Density-matrix bounds for 1,2-dioxetanedione (C₂O₄) as its C1–O1 and C2–O4 bonds stretch, (8e, 8o)

The model geometry is planar C2v, with these bond lengths in Å: C1–O1, C2–O4 1.17; C1–O2, C2–O3 1.39; C1–C2 1.55; O2–O3 1.42. Angle: O1–C1–C2 142°. From there C1–O1 and C2–O4 are set to r = 1.17, 1.4, 1.7, 2 and 2.3 Å, the pieces moving rigidly. At each point H is the Coulomb Hamiltonian of 8 electrons in the 8 natural orbitals of a ¹A₁ CASSCF/6-31G solution, with 18 inner orbitals (9 a₁, 1 a₂, 1 b₁, 7 b₂) kept full. This finite model is defined by its integrals in double precision, and its lower bounds say nothing about the continuum.

Orbitals at 1.17 Å (C2v labels; main atomic weights):
1 (b₂): σ(C1–O1, C2–O4); O1/O4 2p 66%, C 2p 20%
2 (a₁): σ(C1–O1, C2–O4); O1/O4 2p 65%, C 2p 25%
3 (b₁): π(C–O, C–C); O1/O4 2p 56%, C 2p 41%
4 (a₂): π(C1–O1, C2–O4); O1/O4 2p 71%, C 2p 28%
5 (b₁): π*(C1–O1, C2–O4); C 2p 51%, O1/O4 2p 42%
6 (a₂): π*(C–O, C–C); C 2p 63%, O1/O4 2p 28%
7 (b₂): σ*(C1–O1, C2–O4); C 2s 30%, O1/O4 2p 23%, C 2p 20%, non-valence 12%
8 (a₁): σ*(C1–O1, C2–O4); C 2p 26%, C 2s 25%, O1/O4 2p 23%, non-valence 12%

E(r) is H's lowest singlet eigenvalue, in millihartree (mEh) from −374.829 hartree. The correlation energy will mean its depth below the restricted Hartree–Fock solution of H that is reached from Φ, the closed-shell determinant of these orbitals with most weight in that state. How do the lower bounds hold up along this path, and do MP2 or coupled cluster fall below them?

Energy bounds are rounded outwards (lower ones down, upper ones up), and MP2, CCSD and CCSD(T) energies towards E. The bounds' gaps, and the percentages that follow, come from the printed numbers.

⟨H⟩ is linear in the one- and two-electron density matrices (the moments), so its minimum under conditions that every state obeys is a lower bound, here certified in interval arithmetic. The minimizing moments are called the optimum. With annihilators a, occupations n = a†a and their total N, ⟨B†B⟩ ≥ 0 for any linear combination B of monomials aa (D), a†a† (Q) or a†a (G). For aaa (T1) or a†aa (T2), the three-electron terms cancel in ⟨B†B + BB†⟩ ≥ 0. The moments are spin-invariant, and obey the sum rules ⟨X(N − 8)⟩ = ⟨XS_z⟩ = 0 for X = 1 or a†a.

Full CI gives the trial state Ψ (¹A₁), which is numerically exact, so the gaps below are the lower bounds' own slack.
r | natural occupations | weight of Φ | correlation energy | E ≤
1.17 Å | 1.98 1.98 1.94 1.93 0.08 0.05 0.02 0.02 | 0.92 | 151 | −151.758
1.4 Å | 1.96 1.95 1.89 1.86 0.16 0.09 0.05 0.04 | 0.84 | 217 | −89.274
1.7 Å | 1.89 1.88 1.80 1.64 0.39 0.17 0.12 0.11 | 0.66 | 294 | 88.63
2 Å | 1.75 1.73 1.71 1.16 0.85 0.29 0.25 0.25 | 0.36 | 304 | 205.83
2.3 Å | 1.72 1.56 1.43 1.02 0.98 0.57 0.44 0.27 | 0.21 | 296 | 255.05

Lower bounds, with each gap as a share of the correlation energy:
r | DQ | DQG | DQG+T1 | DQG+T1+T2
1.17 Å | −1733 (1047%) | −156.69 (3.3%) | −153.85 (1.4%) | −151.919 (0.11%)
1.4 Å | −2489 (1106%) | −101.93 (5.8%) | −94.46 (2.4%) | −90.386 (0.51%)
1.7 Å | −2714 (953%) | 58.1 (10%) | 77.39 (3.8%) | 84.60 (1.4%)
2 Å | −2703 (957%) | 167.0 (13%) | 190.70 (5.0%) | 200.46 (1.8%)
2.3 Å | −2643 (979%) | 218.8 (12%) | 241.22 (4.7%) | 250.69 (1.5%)
mean seconds | 0.04 | 0.08 | 0.2 | 1.2

Next is the DQG optimum, uncertified. An eigenvalue is the least value of a condition's mean square over B with coefficients of norm 1 (– if above −10⁻⁵). At 2 Å and 2.3 Å another singlet is so close that the optimum may resemble a mixture of states.
r | DQG gap | largest difference from Ψ's occupations | T1 eigenvalue | T2 eigenvalue | gap closed by T1
1.17 Å | 4.932 | 0.010 | −0.0037 | −0.0052 | 58%
1.4 Å | 12.656 | 0.033 | −0.011 | −0.016 | 59%
1.7 Å | 30.53 | 0.057 | −0.031 | −0.041 | 63%
2 Å | 38.83 | 0.085 | −0.054 | −0.070 | 61%
2.3 Å | 36.25 | 0.17 | −0.067 | −0.099 | 62%

At 1.17 Å, Ψ has the leading weights |22220000⟩ 0.917, |22111100⟩ 0.024, |22202000⟩ 0.011 (digits are occupations of that point's natural orbitals, in order). The DQG optimum violates T1, for example on orbitals 3 [π(C–O, C–C)], 5 [π*(C1–O1, C2–O4)] and 6 [π*(C–O, C–C)]. For B = a₆↑a₅↑a₃↑ (braces are anticommutators), {B†, B} = n₃↑n₅↑n₆↑ + (1−n₃↑)(1−n₅↑)(1−n₆↑) = 1 − n₃↑ − n₅↑ − n₆↑ + n₃↑n₅↑ + n₃↑n₆↑ + n₅↑n₆↑ has the mean 0.0006 in Ψ, but −0.0009 in that optimum. Alone, this inequality gains next to nothing.

That optimum also violates T2, for example on orbitals 1, 2 [σ(C1–O1, C2–O4)], 4 [π(C1–O1, C2–O4)], 5 [π*(C1–O1, C2–O4)], 6 [π*(C–O, C–C)] and 7 [σ*(C1–O1, C2–O4)]. Take B₁ = a†₂↑a₆↑a₄↑, B₂ = a†₁↑a₅↑a₄↑ and B₃ = a†₇↑a₆↑a₅↑.
rounded mean of | Ψ | DQG
{B₁†, B₁} = (1−n₂↑)n₄↑n₆↑ + n₂↑(1−n₄↑)(1−n₆↑) = n₂↑ − n₂↑n₄↑ − n₂↑n₆↑ + n₄↑n₆↑ | 0.0207 | 0.0268
{B₂†, B₂} = (1−n₁↑)n₄↑n₅↑ + n₁↑(1−n₄↑)(1−n₅↑) | 0.0146 | 0.0122
{B₃†, B₃} = n₅↑n₆↑(1−n₇↑) + (1−n₅↑)(1−n₆↑)n₇↑ | 0.0087 | 0.0051
{B₁†, B₂} = −[n₄↑ + (1−n₄↑)]a†₁↑a†₆↑a₅↑a₂↑ = −a†₁↑a†₆↑a₅↑a₂↑ | 0.0011 | 0.0001
{B₁†, B₃} = [n₆↑ + (1−n₆↑)]a†₄↑a†₇↑a₅↑a₂↑ = a†₄↑a†₇↑a₅↑a₂↑ | −0.0072 | −0.0080
{B₂†, B₃} = −[n₅↑ + (1−n₅↑)]a†₄↑a†₇↑a₆↑a₁↑ = −a†₄↑a†₇↑a₆↑a₁↑ | 0.0067 | 0.0077
For B = B₁ − 2B₂ + 3B₃, the last column gives ⟨B†B + BB†⟩ = 0.0268 + 4×0.0122 + 9×0.0051 − 4×0.0001 − 6×0.0080 − 12×0.0077 = −0.0193, against 0.0294 in Ψ. Alone, this 3×3 block gains next to nothing.

At 2 Å, where the DQG gap is largest in mEh, Ψ has the leading weights |22220000⟩ 0.357, |22202000⟩ 0.234, |21211010⟩ 0.057. The DQG optimum violates T2, for example on orbitals 1 [σ(C1–O1, C2–O4)], 2 [π(C1–C2)], 3 [σ(C1–O1, C2–O4)] and 4 [nonbonding π]. Take B₁ = a†₃↓a₄↑a₁↑, B₂ = a†₁↓a₄↑a₃↑ and B₃ = a†₄↓a₄↑a₂↑.
rounded mean of | Ψ | DQG
{B₁†, B₁} = n₁↑(1−n₃↓)n₄↑ + (1−n₁↑)n₃↓(1−n₄↑) = n₃↓ − n₁↑n₃↓ + n₁↑n₄↑ − n₃↓n₄↑ | 0.060 | 0.074
{B₂†, B₂} = (1−n₁↓)n₃↑n₄↑ + n₁↓(1−n₃↑)(1−n₄↑) | 0.059 | 0.038
{B₃†, B₃} = n₂↑n₄↑(1−n₄↓) + (1−n₂↑)(1−n₄↑)n₄↓ | 0.054 | 0.033
{B₁†, B₂} = −[n₄↑ + (1−n₄↑)]a†₁↑a†₁↓a₃↓a₃↑ = −a†₁↑a†₁↓a₃↓a₃↑ | −0.041 | −0.050
{B₁†, B₃} = −[n₄↑ + (1−n₄↑)]a†₁↑a†₄↓a₃↓a₂↑ = −a†₁↑a†₄↓a₃↓a₂↑ | 0.008 | 0.020
{B₂†, B₃} = [n₄↑ + (1−n₄↑)]a†₃↑a†₄↓a₂↑a₁↓ = a†₃↑a†₄↓a₂↑a₁↓ | 0.008 | 0.022
For B = B₁ + B₂ − B₃, the last column gives ⟨B†B + BB†⟩ = 0.074 + 0.038 + 0.033 − 2×0.050 − 2×0.020 − 2×0.022 = −0.039, against 0.059 in Ψ. Alone, this 3×3 block gives E ≥ 167.4, closing 1.0% of the gap.

That optimum also violates T1, for example on orbitals 1 [σ(C1–O1, C2–O4)], 2 [π(C1–C2)] and 7 [π*(C1–C2)]. For B = a₇↓a₂↑a₁↑, {B†, B} = n₁↑n₂↑n₇↓ + (1−n₁↑)(1−n₂↑)(1−n₇↓) = 1 − n₁↑ − n₂↑ − n₇↓ + n₁↑n₂↑ + n₁↑n₇↓ + n₂↑n₇↓ has the mean 0.021 in Ψ, but −0.013 in that optimum. Alone, this inequality gains next to nothing.

At 2.3 Å, Ψ has the leading weights |22220000⟩ 0.207, |22202000⟩ 0.193, |22111100⟩ 0.075. The DQG optimum violates T1, for example on orbitals 1 [π(C1–C2)] and 8 [π*(C1–C2)]. For B = a₈↑a₁↓a₁↑, {B†, B} = n₁↑n₁↓n₈↑ + (1−n₁↑)(1−n₁↓)(1−n₈↑) = 1 − n₁↑ − n₁↓ − n₈↑ + n₁↑n₁↓ + n₁↑n₈↑ + n₁↓n₈↑ has the mean 0.003 in Ψ, but −0.045 in that optimum. Alone, this inequality, the better of two tried, gives E ≥ 220.1, closing 3.6% of the gap.

MP2, CCSD (iterated from the CISD amplitudes) and CCSD(T) are floating-point values for the same H, on the restricted Hartree–Fock solution that Φ relaxes to. A value below a lower bound is marked with the first rung that shows it. A – means that the method was not run, the reference being too poor, or did not converge. A ? means that the printed bounds do not decide. Unmarked values lie above E.
r | HOMO–LUMO gap (hartree) | MP2 | CCSD | CCSD(T)
1.17 Å | 0.73 | −126.3 | −150.78 | −151.15
1.4 Å | 0.52 | −56.0 | −84.8 | −87.0
1.7 Å | 0.38 | 209.6 | 112.5 | 87.69 ?
2 Å | 0.38 | 476.1 | 247.6 | 170.4 < DQG+T1
2.3 Å | 0.41 | 538.2 | – | –
CCSD(T) is below this H's exact energy at 2 Å, by at least 200.46 − 170.4 = 30.06 mEh (9.9% of the correlation energy).

One point's lower bound and another's upper bound enclose E(2.3 Å) − E(1.17 Å), which the trial energies put at 406.808.
conditions | at least | at most | width over that
DQG | 218.8 − (−151.758) = 370.558 | 255.05 − (−156.69) = 411.74 | 10%
DQG+T1 | 241.22 − (−151.758) = 392.978 | 255.05 − (−153.85) = 408.9 | 3.9%
DQG+T1+T2 | 250.69 − (−151.758) = 402.448 | 255.05 − (−151.919) = 406.969 | 1.1%
DQG proves that 1.17 Å is the lowest of these points in this orbital space, whereas DQ cannot rule out 1.4 Å, 1.7 Å, 2 Å or 2.3 Å.